Relaxation rate of a birth–death process with self-repressed production

A count n = 0, 1, 2, … rises by one at rate b(n) = 0.5n/(n + 2) + 20/(n + 6) (saturating self-activation + self-repressed production) and falls by one at rate d(n) = 0.25n (decay). Bound the generator's gap Δ, with no cut-off on n.

Bounds are rounded outwards (lower ones down, upper ones up), and the constant B in Hardy's inequality is rounded up. Percentages come from the printed bounds.

For any observable f, the differences f(n+1) − f(n) decay under a tridiagonal matrix whose row n is −d(n), a(n) = b(n) + d(n+1), −b(n+1). Constants drop out, so its lowest level is Δ. A positive trial vector with successive ratios v(n) gives Chen's Barta-type bound Δ ≥ inf κ(n), κ = a(n) − d(n)/v(n−1) − b(n+1)v(n).
With v = 1, κ = (n⁴ + 18n³ + 189n² + 636n + 564)/[4(n + 7)(n + 3)(n + 6)(n + 2)], and runs 47/84, 11/21, 43/90, 79/180, 0.408, 0.384, …. Its infimum is the limit n → ∞, so Δ ≥ 1/4.
With v = 21/20, κ = (10n⁵ + 369n⁴ + 3734n³ + 31587n² + 102648n + 86436)/[840(n + 7)(n + 3)(n + 6)(n + 2)], and runs 49/120, 0.398, 0.375, 0.358, 0.347, 0.341, 0.339, 0.341, 0.344, …. Its least value is at n = 6, so Δ ≥ 0.339.

From π(n+1)/π(n) = b(n)/d(n+1), the equilibrium π runs 0.000072, 0.00096, 0.0058, 0.0214, 0.0539, 0.1007, 0.1460, 0.1704, 0.1642, 0.1334, 0.0930, 0.0564, 0.0300, 0.0142, 0.0060, 0.0023, …, with median 8. Hardy's inequality gives Δ ≥ 1/(4B), where B is the largest product of a tail's probability and the resistance Σ1/(πb) between it and the median. From the unrounded π, the largest on each side are 0.329 × 6.40 for n ≤ 6 and 0.110 × 14.1 for n ≥ 11. So Δ ≥ 1/(4 × 2.11) ≥ 0.118.

To force κ ≥ x, take p(n) = b(n+1)v(n) from the pivots p(n) = a(n) − x − b(n)d(n)/p(n−1):
n | b | d | a | p at x = 0.348, rounded down | at 0.349, up
0 | 10/3 | 0 | 43/12 | 3.2353 | 3.2344
1 | 127/42 | 0.25 | 74/21 | 2.9421 | 2.9411
2 | 2.75 | 0.5 | 3.5 | 2.6846 | 2.6835
3 | 227/90 | 0.75 | 317/90 | 2.4695 | 2.4683
4 | 7/3 | 1 | 43/12 | 2.2904 | 2.2891
5 | 335/154 | 1.25 | 283/77 | 2.1401 | 2.1385
6 | 49/24 | 1.5 | 91/24 | 2.0126 | 2.0106
7 | 451/234 | 1.75 | 919/234 | 1.9034 | 1.9009
8 | 64/35 | 2 | 571/140 | 1.8091 | 1.8057
9 | 115/66 | 2.25 | 140/33 | 1.7273 | 1.7223
10 | 5/3 | 2.5 | 53/12 | 1.6564 | 1.6485
11 | 707/442 | 2.75 | 2033/442 | 1.5959 | 1.5823
12 | 97/63 | 3 | 1207/252 | 1.5473 | 1.5215
13 | 847/570 | 3.25 | 1421/285 | 1.5167 | 1.4629
14 | 1.4375 | 3.5 | 5.1875 | 1.5222 | 1.3993
15 | 995/714 | 3.75 | 3851/714 | 1.6124 | 1.31
16 | 134/99 | 4 | 2219/396 | 1.8977 | 1.1217
17 | 1151/874 | 4.25 | 2542/437 | – | 0.47822
18 | 77/60 | 4.5 | 181/30 | – | −6.3916
As p(16) ≥ (4/3)b(17), continue with v = 4/3. Then κ(17 + j) − 0.348 ≥ (375j⁵ + 37037j⁴ + 1410557j³ + 25772555j² + 223418356j + 717785120)/[6000(j + 23)(j + 24)(j + 20)(j + 19)] ≥ 0, so Δ ≥ 0.348. The pivot −6.3916 shows that a finite block has a level at or below 0.349, so Δ ≤ 0.349.

The same two tests, with x optimized:
pivots kept | tail v | Δ ≥ | Δ ≤ | width over the best upper bound | seconds
3 | 21/20 | 0.3393 | 2.07 | 496% | 0.2
6 | 21/20 | 0.3393 | 1.01 | 192% | 0.2
9 | 21/20 | 0.3427 | 0.562 | 63% | 0.1
13 | 21/20 | 0.3476 | 0.375 | 7.9% | 0.2
16 | 21/20 | 0.34865 | 0.3510 | 0.67% | 0.2
19 | 21/20 | 0.348750 | 0.348837 | 0.025% | 0.2
22 | 51/50 | 0.348753 | 0.348756 | <0.001% | 0.2

So 0.348753 ≤ Δ ≤ 0.348756, a width of under 0.001% of the upper bound. Hardy reaches 34% of that bound, and v = 21/20 reaches 97%. The test function n has ⟨b⟩/Var n ≈ 1.90/5.43, about 1.00 times that bound (uncertified).